Entropy of multiple bonds with restricted valence on the square lattice

Each edge of the infinite square lattice has a bond order from 0 to 3, and the four orders at a vertex must sum to 2. All such assignments have weight 1. Bound κ = lim Z^(1/N), where Z sums these weights on a rectangle of N vertices, with the outgoing edges free. The entropy per vertex is ln κ.

Bounds are rounded outwards (lower ones down, upper ones up), and the gaps between them come from the printed numbers.

Let λₙ and μₙ be the growth factors of Z per row on an open strip and on a cylinder, with rows of n vertices. Building Z column by column instead uses a matrix S that is symmetric, because the weights are mirror symmetric. Rayleigh's principle for S, with half of a strip as trial vector, gives κ^(n−m) ≥ λₙ/λₘ for even m < n, and tr Sⁿ gives κⁿ ≤ μₙ for even n (Calkin–Wilf).

Each growth factor is the top eigenvalue of a transfer matrix T, in which a row stands for the n edges that lead to the next. Rows equivalent under spatial symmetry form one class. Entry (i, j) sums the weights of all rows of class j that can follow one of class i. Rows that are forbidden, or that nothing can follow, are left out.

With no vertices a row is one free edge, so λ₀ = 4.
Strip of 1, on 0, 1, 2: T = [3 2 1; 2 1 0; 1 0 0] has the characteristic factor x³ − 4x² − 2x + 1, so λ₁ ≈ 4.4027.
Strip of 2, on 00, 01, 02, 11, 12, 22: T = [3 4 2 2 2 1; 2 3 1 1 1 0; 1 1 1 0 0 0; 2 2 0 1 0 0; 1 1 0 0 0 0; 1 0 0 0 0 0] has the characteristic factor x⁵ − 7x⁴ − 6x³ + 10x² − 1, so λ₂ ≈ 7.6157.
Cylinder of 2, joined both ways round, on 00, 01, 02, 11, 12, 22: T = [3 0 0 2 0 1; 0 2 0 0 1 0; 0 0 1 0 0 0; 2 0 0 1 0 0; 0 1 0 0 0 0; 1 0 0 0 0 0] has the characteristic factor x³ − 4x² − 2x + 1, so μ₂ ≈ 4.4027.
Strip of 3, on 000, 001, 002, 010, 011, 012, 020, 021, 022, 101, 102, 111, 112, 121, 122, 202, 212, 222: T = [3 4 2 2 4 2 1 2 2 1 0 2 2 1 2 0 0 1; 2 2 0 2 3 1 1 2 1 0 0 1 0 1 1 0 0 0; 1 0 0 1 1 0 1 1 1 0 0 0 0 0 0 0 0 0; 2 4 2 1 2 2 0 0 0 2 2 1 2 0 0 0 1 0; 2 3 1 1 2 1 0 0 0 1 0 1 1 0 0 0 0 0; 1 1 0 1 1 1 0 0 0 0 0 0 0 0 0 0 0 0; 1 2 2 0 0 0 0 0 0 1 2 0 0 0 0 1 0 0; 1 2 1 0 0 0 0 0 0 1 1 0 0 0 0 0 0 0; 1 1 1 0 0 0 0 0 0 0 0 0 0 0 0 0 0 0; 1 0 0 2 2 0 1 2 0 0 0 0 0 1 0 0 0 0; 0 0 0 1 0 0 1 1 0 0 0 0 0 0 0 0 0 0; 2 2 0 1 2 0 0 0 0 0 0 1 0 0 0 0 0 0; 1 0 0 1 1 0 0 0 0 0 0 0 0 0 0 0 0 0; 1 2 0 0 0 0 0 0 0 1 0 0 0 0 0 0 0 0; 1 1 0 0 0 0 0 0 0 0 0 0 0 0 0 0 0 0; 0 0 0 0 0 0 1 0 0 0 0 0 0 0 0 0 0 0; 0 0 0 1 0 0 0 0 0 0 0 0 0 0 0 0 0 0; 1 0 0 0 0 0 0 0 0 0 0 0 0 0 0 0 0 0] maps (209, 130, 46, 142, 113, 50, 52, 47, 30, 70, 19, 88, 36, 42, 26, 4, 11, 16) to (2709, 1683, 593, 1847, 1466, 644, 673, 604, 385, 907, 241, 1134, 464, 539, 339, 52, 142, 209), so 241/19 ≤ λ₃ ≤ 209/16. Numerically, λ₃ ≈ 12.950.
Cylinder of 3, on 000, 001, 002, 011, 012, 022, 111, 112, 122, 222: T = [1 0 3 3 0 0 0 3 0 1; 0 3 0 0 2 0 1 0 1 0; 1 0 0 1 0 1 0 0 0 0; 1 0 1 2 0 0 0 1 0 0; 0 1 0 0 1 0 0 0 0 0; 0 0 1 0 0 0 0 0 0 0; 0 3 0 0 0 0 1 0 0 0; 1 0 0 1 0 0 0 0 0 0; 0 1 0 0 0 0 0 0 0 0; 1 0 0 0 0 0 0 0 0 0] has the characteristic factor x⁶ − 3x⁵ − 11x⁴ + 7x³ + 8x² − 3x − 1, so μ₃ ≈ 4.8930.

Each eigenvalue lies between a Rayleigh quotient and the largest ratio (Tv)ᵢ/vᵢ of a positive vector (Collatz–Wielandt), and what follows uses those enclosures unrounded, or the exact values. The table takes the best m, and gives the least gap so far in ln κ over the entropy, Δ ≈ 0.55 per vertex.
n | m | κ ≥ | κ ≤ | gap/Δ | time
1 | 0 | 1.1006 | – | – | <0.01 s
2 | 0 | 1.3798 | 2.0983 | 76% | <0.01 s
3 | 2 | 1.7004 | – | 38% | <0.01 s
4 | 2 | 1.7124 | 1.8060 | 9.7% | <0.01 s
5 | 4 | 1.7253 | – | 8.3% | <0.01 s
6 | 4 | 1.7272 | 1.7625 | 3.7% | 0.02 s
7 | 6 | 1.7303 | – | 3.4% | 0.02 s
8 | 6 | 1.7309 | 1.7497 | 2.0% | 1 s
9 | 8 | 1.7321 | – | 1.8% | 1 s

Parity matters here: μ₃^(1/3) = 1.698 is below κ.

Altogether 1.7321 ≤ κ ≤ 1.7497, so 0.549 ≤ ln κ ≤ 0.560.